A quantum dot of 23 unit cubes in two layers

Layer 1:
A B C D
E F G H
I J K L

Layer 2:
M N O ·
P Q R S
T U V W

Layers are stacked along z, with x to the right and y up the page. Bound the lowest eigenvalue λ of the continuum −∇² in the union of A to W, with ψ = 0 on its surface. Which shared faces matter most to the lower bound?

Bounds are rounded outwards (lower ones down, upper ones up). Gaps and losses come from the printed bounds.

Enlarging the dot lowers λ, so the enclosing 4×3×2 box gives λ ≥ π²(1/16 + 1/9 + 1/4) ≥ 4.180. The ball of the same volume 23, with a radius just under 1.7642, lies lower too (Faber–Krahn), so λ ≥ π²/1.7642² ≥ 3.171. Along a wall-to-wall chord of length ℓ, the kinetic energy is at least π²/ℓ² per unit probability. Summed over the axis-parallel chords through a point, 1/ℓ² is 1/16 + 1/9 + 1/4 = 61/144 in A, B, C, E, F, G, H, I, J, K, L, P, Q, R, T, U and V; 1/9 + 1/9 + 1/4 = 17/36 in M, N and O; 1/16 + 1/4 + 1/4 = 9/16 in S and W; 1/16 + 1/9 + 1 = 169/144 in D. So λ ≥ 61π²/144 ≥ 4.180.

A plane section, which costs at least its own lowest level (certified separately), can replace two of the chords. Each cube then pays for its section and for the chord normal to it.

normal | sections and their lower bounds | a cheapest cube | λ ≥
x | AEIMPT, BFJNQU, CGKORV 3.56; DHLSW 4.69 | A: 3.56 + π²/16 | 4.17
y | EFGHPQRS, IJKLTUVW 3.08; ABCDMNO 3.49 | E: 3.08 + π²/9 | 4.17
z | ABCDEFGHIJKL 1.71; MNOPQRSTUVW 1.94 | A: 1.71 + π²/4 | 4.17

The inscribed 3×3×2 box ABCEFGIJKMNOPQRTUV gives λ ≤ 17π²/36 ≤ 4.661. A better trial state mixes the normalized ground states of two boxes, each extended by zero: u₁ on ABCEFGIJKMNOPQRTUV (3×3×2, level 4.661) and u₂ on EFGHIJKLPQRSTUVW (4×2×2, level 5.552). Where they overlap, (∫uᵢuⱼ, ∫∇uᵢ·∇uⱼ) is (0.722, 3.02) for u₁u₂. These are rounded to the safe side, and ψ = 10u₁ + 3u₂ has ∫ψ² ≥ 152.32 and ∫|∇ψ|² ≤ 697.268, so λ ≤ 4.578.

Hersch's method gives each shared face its own number p, and adds p∫ψ² over that face to the energy on one side and −p∫ψ² on the other, which changes nothing in total. Each cube then separates into intervals with these Robin coefficients at their ends (∞ at walls), and λ is at least the lowest cube's level. The table gives each interval's two coefficients and its ground state, with rounded constants and coordinates measured within the cube, and adds up the exact levels, each rounded down.

cube | x ends: ground state | y | z | level ≥
A | (∞, −0.73): sin(0.876x) | (−0.61, ∞): sin(1.04(1−y)) | (∞, 0): sin(πz/2) | 0.767 + 1.082 + 2.467 = 4.316
B | (0.73, 0.23): cos(0.918x − 0.67) | (−0.63, ∞): sin(1.02(1−y)) | (∞, −0.01): sin(1.56z) | 0.842 + 1.031 + 2.447 = 4.320
C | (−0.23, 1.94): sin(0.888(1−x) + 0.43) | (−0.79, ∞): sin(0.777(1−y)) | (∞, 0.24): sin(1.71z) | 0.788 + 0.604 + 2.924 = 4.316
D | (−1.94, ∞): sinh(1.85(1−x)) | (−1.63, ∞): sinh(1.46(1−y)) | (∞, ∞): sin(πz) | −3.407 − 2.146 + 9.869 = 4.316
E | (∞, −0.74): sin(0.861x) | (0.61, 0.61): cos(1.05y − 0.53) | (∞, 0): sin(πz/2) | 0.740 + 1.105 + 2.467 = 4.312
F | (0.74, 0.14): cos(0.867x − 0.71) | (0.58, 0.63): cos(1.05y − 0.51) | (∞, 0): sin(πz/2) | 0.751 + 1.096 + 2.467 = 4.314
G | (−0.14, 1.08): cos(0.771x + 0.18) | (0.51, 0.79): cos(1.08y − 0.44) | (∞, 0.05): sin(1.60z) | 0.594 + 1.157 + 2.566 = 4.317
H | (−1.08, ∞): sinh(0.494(1−x)) | (0.41, 1.63): cos(1.24y − 0.32) | (∞, 0.3): sin(1.74z) | −0.244 + 1.537 + 3.032 = 4.325
I | (∞, −0.73): sin(0.876x) | (∞, −0.61): sin(1.04y) | (∞, 0): sin(πz/2) | 0.767 + 1.082 + 2.467 = 4.316
J | (0.73, 0.09): cos(0.830x − 0.72) | (∞, −0.58): sin(1.08y) | (∞, 0): sin(πz/2) | 0.688 + 1.159 + 2.467 = 4.314
K | (−0.09, 0.86): cos(0.739x + 0.12) | (∞, −0.51): sin(1.15y) | (∞, −0.01): sin(1.56z) | 0.546 + 1.333 + 2.447 = 4.326
L | (−0.86, ∞): sin(0.639(1−x)) | (∞, −0.41): sin(1.26y) | (∞, −0.06): sin(1.53z) | 0.408 + 1.575 + 2.345 = 4.328
M | (∞, −0.73): sin(0.876x) | (−0.61, ∞): sin(1.04(1−y)) | (0, ∞): cos(πz/2) | 0.767 + 1.082 + 2.467 = 4.316
N | (0.73, 0.12): cos(0.850x − 0.71) | (−0.6, ∞): sin(1.05(1−y)) | (0.01, ∞): sin(1.58(1−z)) | 0.722 + 1.108 + 2.487 = 4.317
O | (−0.12, ∞): sin(1.49(1−x)) | (−0.95, ∞): sin(0.385(1−y)) | (−0.24, ∞): sin(1.40(1−z)) | 2.221 + 0.148 + 1.963 = 4.332
P | (∞, −0.74): sin(0.861x) | (0.61, 0.61): cos(1.05y − 0.53) | (0, ∞): cos(πz/2) | 0.740 + 1.105 + 2.467 = 4.312
Q | (0.74, 0.16): cos(0.879x − 0.70) | (0.58, 0.6): cos(1.04y − 0.51) | (0, ∞): cos(πz/2) | 0.773 + 1.072 + 2.467 = 4.312
R | (−0.16, 1.31): sin(0.819(1−x) + 0.56) | (0.52, 0.95): cos(1.13y − 0.43) | (−0.05, ∞): sin(1.54(1−z)) | 0.670 + 1.277 + 2.366 = 4.313
S | (−1.31, ∞): sinh(0.995(1−x)) | (0.57, ∞): sin(1.87(1−y)) | (−0.3, ∞): sin(1.35(1−z)) | −0.990 + 3.486 + 1.829 = 4.325
T | (∞, −0.73): sin(0.876x) | (∞, −0.61): sin(1.04y) | (0, ∞): cos(πz/2) | 0.767 + 1.082 + 2.467 = 4.316
U | (0.73, 0.09): cos(0.830x − 0.72) | (∞, −0.58): sin(1.08y) | (0, ∞): cos(πz/2) | 0.688 + 1.159 + 2.467 = 4.314
V | (−0.09, 0.81): cos(0.720x + 0.12) | (∞, −0.52): sin(1.14y) | (0.01, ∞): sin(1.58(1−z)) | 0.518 + 1.309 + 2.487 = 4.314
W | (−0.81, ∞): sin(0.741(1−x)) | (∞, −0.57): sin(1.09y) | (0.06, ∞): sin(1.61(1−z)) | 0.548 + 1.184 + 2.585 = 4.317

Hence λ ≥ 4.312, set by E, P and Q, which beats the planes' 4.17. Subdividing tightens this. Each row below uses the optimal p on its grid for the lower bound, and Rayleigh–Ritz with piecewise triquadratic functions for the upper one. Graded parts grow as 1:3:5 from both ends.

parts per side | numbers p | functions | lower | upper | gap/upper | time
1 | 43 | 97 | 4.317 | 4.404 | 2.0% | 10 ms
2 equal | 448 | 1091 | 4.337 | 4.375 | 0.87% | 70 ms
4 equal | 4000 | 10183 | 4.352 | 4.370 | 0.41% | 2.2 s
4 graded | 4000 | 10183 | 4.356 | 4.369 | 0.30% | 2.5 s
6 graded | 13968 | 36107 | 4.3614 | 4.3677 | 0.14% | 27 s

The undivided cubes give 4.317 with optimal p. Here one face at a time is held at p = 0, a plain Neumann cut, and the others are re-optimized.

face | size of its best p | λ ≥ | loss
R–S | 1.31 | 4.244 | 0.073
G–H | 1.09 | 4.255 | 0.062
O–R | 0.95 | 4.256 | 0.061
P–Q | 0.74 | 4.266 | 0.051
E–F | 0.73 | 4.267 | 0.050
C–G | 0.79 | 4.267 | 0.050
B–F | 0.62 | 4.273 | 0.044
N–Q | 0.61 | 4.275 | 0.042
F–J or Q–U | 0.58 | 4.277 | 0.040
C–D | 1.94 | 4.289 | 0.028
G–K | 0.52 | 4.290 | 0.027
R–V | 0.51 | 4.291 | 0.026
D–H | 1.63 | 4.299 | 0.018
K–L | 0.86 | 4.302 | 0.015

No other face costs more than the last row. The largest p, 1.94 at C–D, isn't the most needed: its two cubes hold 2.7% of the best trial state, and those of R–S hold 11%.